A one-dimensional mixture of two Bose gases and two Fermi gases with contact repulsion

Spinless particles fill an infinite line, with ħ = 1, total density 1 and pair potentials λc δ(x − x′). We bound the ground-state energy per particle, E, at λ = 0.02, 0.2, 1 and 10.

Species | Density | Mass | c with A | c with B | c with C | c with D
A (boson) | 0.3 | 1 | 4 | 4 | 0 | 3
B (boson) | 0.3 | 1 | 4 | 4 | 3 | 0
C (fermion) | 0.1 | 2 | 0 | 3 | – | 2
D (fermion) | 0.3 | 1 | 3 | 0 | 2 | –

Bounds on E and e(γ) are rounded outwards (lower ones down, upper ones up). Gaps come from the printed numbers.

A Lieb–Liniger gas of density n, inverse mass μ and coupling g has the energy density μn³e(γ)/2, with γ = g/(μn). Here e rises from γ at weak coupling to π²/3, and is enclosed from its integral equation, at the unrounded γ. The lowest state of any symmetry is bosonic, so this is a lower bound for any set of species that share μ and g. Split H into such pieces, where the μ's of those that hold a species add to at most its 1/mass, and the g's of those that hold a pair to at most its λc. The pieces' energies add to a lower bound. Like fermions never meet, so their coupling counts as ∞.

λ | Piece | n | μ | g | γ | e(γ) ≥ | Energy
0.02 | AB | 0.6 | 1 | 0.08 | 0.133 | 0.1138 | 0.01229
0.02 | CD | 0.4 | 0.012 | 0.04 | 8.33 | 2.177 | 0.00084
0.02 | C | 0.1 | 0.488 | ∞ | ∞ | 3.289 | 0.00080
0.02 | D | 0.3 | 0.988 | ∞ | ∞ | 3.289 | 0.04387
So E ≥ 0.0578. Unused coupling: AD 0.06, BC 0.06.
0.2 | AB | 0.6 | 1 | 0.8 | 1.33 | 0.7923 | 0.0856
0.2 | CD | 0.4 | 0.12 | 0.4 | 8.33 | 2.177 | 0.0084
0.2 | C | 0.1 | 0.38 | ∞ | ∞ | 3.289 | 0.0006
0.2 | D | 0.3 | 0.88 | ∞ | ∞ | 3.289 | 0.0391
So E ≥ 0.133. Unused coupling: AD 0.6, BC 0.6.
1 | AB | 0.6 | 0.72 | 2.8 | 6.48 | 1.980 | 0.1540
1 | AD | 0.6 | 0.276 | 1.2 | 7.25 | 2.069 | 0.0617
1 | BC | 0.4 | 0.276 | 1.2 | 10.9 | 2.368 | 0.0209
1 | CD | 0.4 | 0.224 | 2 | 22.3 | 2.775 | 0.0199
1 | D | 0.3 | 0.5 | ∞ | ∞ | 3.289 | 0.0222
So E ≥ 0.278. Unused coupling: AB 1.2, AD 1.8, BC 1.8.
10 | AB | 0.6 | 0.75 | 29 | 64.4 | 3.095 | 0.2507
10 | AD | 0.6 | 0.25 | 10.8 | 72.0 | 3.114 | 0.0841
10 | BC | 0.4 | 0.25 | 10.8 | 108 | 3.171 | 0.0254
10 | CD | 0.4 | 0.249 | 20 | 201 | 3.225 | 0.0257
10 | C | 0.1 | 0.001 | ∞ | ∞ | 3.289 | 2×10⁻⁶
10 | D | 0.3 | 0.501 | ∞ | ∞ | 3.289 | 0.0222
So E ≥ 0.408. Unused coupling: AA 0.2, AB 11, AD 19.2, BB 0.2, BC 19.2.

From above, a group of species shares one Lieb–Liniger wavefunction, with μ averaged over its particles and g over its pairs. Groups that overlap are independent, and add the mean field λc n n′ for each two of their species. Separate domains divide the line; n is then the density inside one, and its energy is weighted by its share.

λ | Group | Domain (share) | n | μ | g | γ | e(γ) ≤ | Energy
0.02 | AB | 1 (1) | 0.6 | 1 | 0.08 | 0.133 | 0.1139 | 0.01230
0.02 | C | 1 (1) | 0.1 | 0.5 | ∞ | ∞ | 3.290 | 0.00082
0.02 | D | 1 (1) | 0.3 | 1 | ∞ | ∞ | 3.290 | 0.04442
Mean field adds 0.00840, so E ≤ 0.0660.
0.2 | A | 1 (0.32) | 15/16 | 1 | 0.8 | 0.853 | 0.5652 | 0.0745
0.2 | C | 1 (0.32) | 5/16 | 0.5 | ∞ | ∞ | 3.290 | 0.0080
0.2 | B | 2 (0.68) | 15/34 | 1 | 0.8 | 1.81 | 0.9837 | 0.0287
0.2 | D | 2 (0.68) | 15/34 | 1 | ∞ | ∞ | 3.290 | 0.0961
So E ≤ 0.208.
1 | A | 1 (0.4) | 0.75 | 1 | 4 | 5.33 | 1.823 | 0.1538
1 | C | 1 (0.4) | 0.25 | 0.5 | ∞ | ∞ | 3.290 | 0.0051
1 | B | 2 (0.6) | 0.5 | 1 | 4 | 8.00 | 2.147 | 0.0805
1 | D | 2 (0.6) | 0.5 | 1 | ∞ | ∞ | 3.290 | 0.1234
So E ≤ 0.363.
10 | A | 1 (0.44) | 15/22 | 1 | 40 | 58.7 | 3.077 | 0.2146
10 | C | 1 (0.44) | 5/22 | 0.5 | ∞ | ∞ | 3.290 | 0.0042
10 | B | 2 (0.56) | 15/28 | 1 | 40 | 74.7 | 3.121 | 0.1344
10 | D | 2 (0.56) | 15/28 | 1 | ∞ | ∞ | 3.290 | 0.1416
So E ≤ 0.495.

Method | λ = 0.02 | λ = 0.2 | λ = 1 | λ = 10
E ≥, pieces of one species (0.04 s per λ) | 0.0509 | 0.079 | 0.112 | 0.131
E ≥, pieces of up to two species (0.07 s) | 0.0578 | 0.133 | 0.278 | 0.408
E ≥, pieces of up to three species (0.08 s) | 0.0578 | 0.133 | 0.278 | 0.408
E ≥, pieces of up to four species (0.07 s) | 0.0578 | 0.133 | 0.278 | 0.408
E ≤, all independent | 0.0666 | 0.236 | 0.893 | 7.932
E ≤, one group | 1.5627 | 1.563 | 1.563 | 1.563
E ≤, all apart | 0.2075 | 0.511 | 0.977 | 1.458
E ≤, best grouping | 0.0660 | 0.208 | 0.363 | 0.495
best gap/upper bound | 12% | 36% | 23% | 18%